Ground state of 14 particles with the Yukawa repulsion exp(−2r)/r on an oblate spheroid

14 identical classical particles lie on the spheroid ρ² + (z/0.5)² = 1 (ρ is the distance from the z axis). Each of the 91 pairs adds v = exp(−2r)/r, with r the straight-line distance. Enclose the lowest energy E₀ over all configurations.

Bounds are rounded outwards (lower ones down, upper ones up). Gaps come from the printed bounds.

The tangent in r² at r = 1.47 gives v ≥ 0.10681 − 0.032787r² (rounded outwards). All points lie in a ball of squared radius 1, so Σ_pairs r² ≤ 196, and E₀ ≥ 3.29. A regular 14-gon at ρ = 1 has the distances 0.445, 0.868, 1.247, 1.564, 1.802, 1.95, 2. Unrounded, they give v = 0.923, 0.203, 0.0662, 0.0280, 0.0151, 0.0104, 0.00916, so E₀ ≤ 17.51.

The best of 600 numerical descents (point group C2h), with its particles grouped by place on the meridian, and with distances and energies from the unrounded positions:
particles | ρ | z | azimuths φ (°) | nearest r | Σv within
3 | 0.49 | 0.436 | 68 188 307 | 0.71 to 0.74 | 0.6483
8 | 0.99 to 1 | −0.06 to 0.06 | 0 45 90 135 180 225 270 315 | 0.71 to 0.74 | 2.7355
3 | 0.49 | −0.436 | 8 127 248 | 0.71 to 0.74 | 0.6483
Pairs between rows add 3.1541 (1 with 2), 0.9781 (1 with 3), 3.1541 (2 with 3). The total, verified and rounded up, gives E₀ ≤ 11.319.

Let K(x, x′) = Σ_m K_m(s, s′) cos m(φ − φ′), s being the place on the meridian. If each K_m is a positive semidefinite form in a few functions of s, then Σ_ij K, with i = j included, is a sum of squares. Subtracting it and sharing the one-body terms among the pairs gives E₀ ≥ 91 min [v − 2K(x, x′) + W(x) + W(x′)] with W = −K(x, x)/13. With functions adapted to the trial configuration above, a semidefinite program picks K at sampled positions, and the minimum is then bounded rigorously on small cells that cover all positions. Its dual, the relaxed optimum, is a pair distribution that no configuration need have. The table gives its (uncertified) particle count and mean z in zones cut midway between the rows above. Gaps are relative to 14a|v′(a)| = 11.4, with a = 0.713 the median nearest distance.
functions for m = 0, 1, … | relaxed optimum | lower bound | gap | seconds
4 2 1 | 0.02 at 0.43, 13.96 at ≈0, 0.02 at −0.43 | 6.60 | 41% | 7.1
4 3 2 1 1 | 2.01 at 0.48, 9.96 at ≈0, 2.03 at −0.48 | 9.93 | 12% | 7.2
6 4 4 3 2 1 1 | 2.49 at 0.45, 9.05 at ≈0, 2.46 at −0.45 | 11.154 | 1.4% | 8.4
9 7 6 5 4 3 2 1 1 1 | 2.68 at 0.44, 8.63 at ≈0, 2.69 at −0.44 | 11.252 | 0.59% | 8.5
12 10 9 8 7 6 5 4 3 3 2 1 1 | 2.68 at 0.44, 8.64 at ≈0, 2.68 at −0.44 | 11.269 | 0.44% | 19

A harmonic costs nothing on a thin ring where its own sum vanishes. On the trial's largest row, the unrounded angles give Σ_ij cos m(φ − φ′) = 0, 0.0005, 0, 6×10⁻⁵, 0, 0.005, 0, 63.98, 0, 0.01, 0, 0.0005 for m = 1 to 12. Of the best kernel's gap of 0.050 (with shares from unrounded values), 43% is the trial's Σ_ij K, led by m = 0 (24%), m = 5 (11%) and m = 3 (7%). Passing from sampled positions to whole cells loses 12%, and the rest is pairs above the minimum.

The number n of particles with |z| < 0.5 cos(9π/32) ≈ 0.317 is 8 in the trial and 8.64 in the best kernel's relaxed optimum. Once n is fixed, pairs with two, one or no particles there can have separate minima. For n = 8 a new kernel gives 28 × 0.116026 + 48 × 0.127488 + 15 × 0.128882 ≥ 11.301. One more kernel is made for n = 0 to 7 together and one for n = 9 to 14 together (52 s in all), and each n takes the best bound from any kernel, the earlier ones included:
n | E, at least
0 to 5 | 11.563
6 | 11.486
7 | 11.395
8 | 11.301
9 | 11.277
10 | 11.338
11 to 14 | 11.389
Bounds above 11.319 rule out all but n = 8 and 9 for a ground state. In all, 11.277 ≤ E₀ ≤ 11.319, a gap of 0.37% against the tangent's 70%.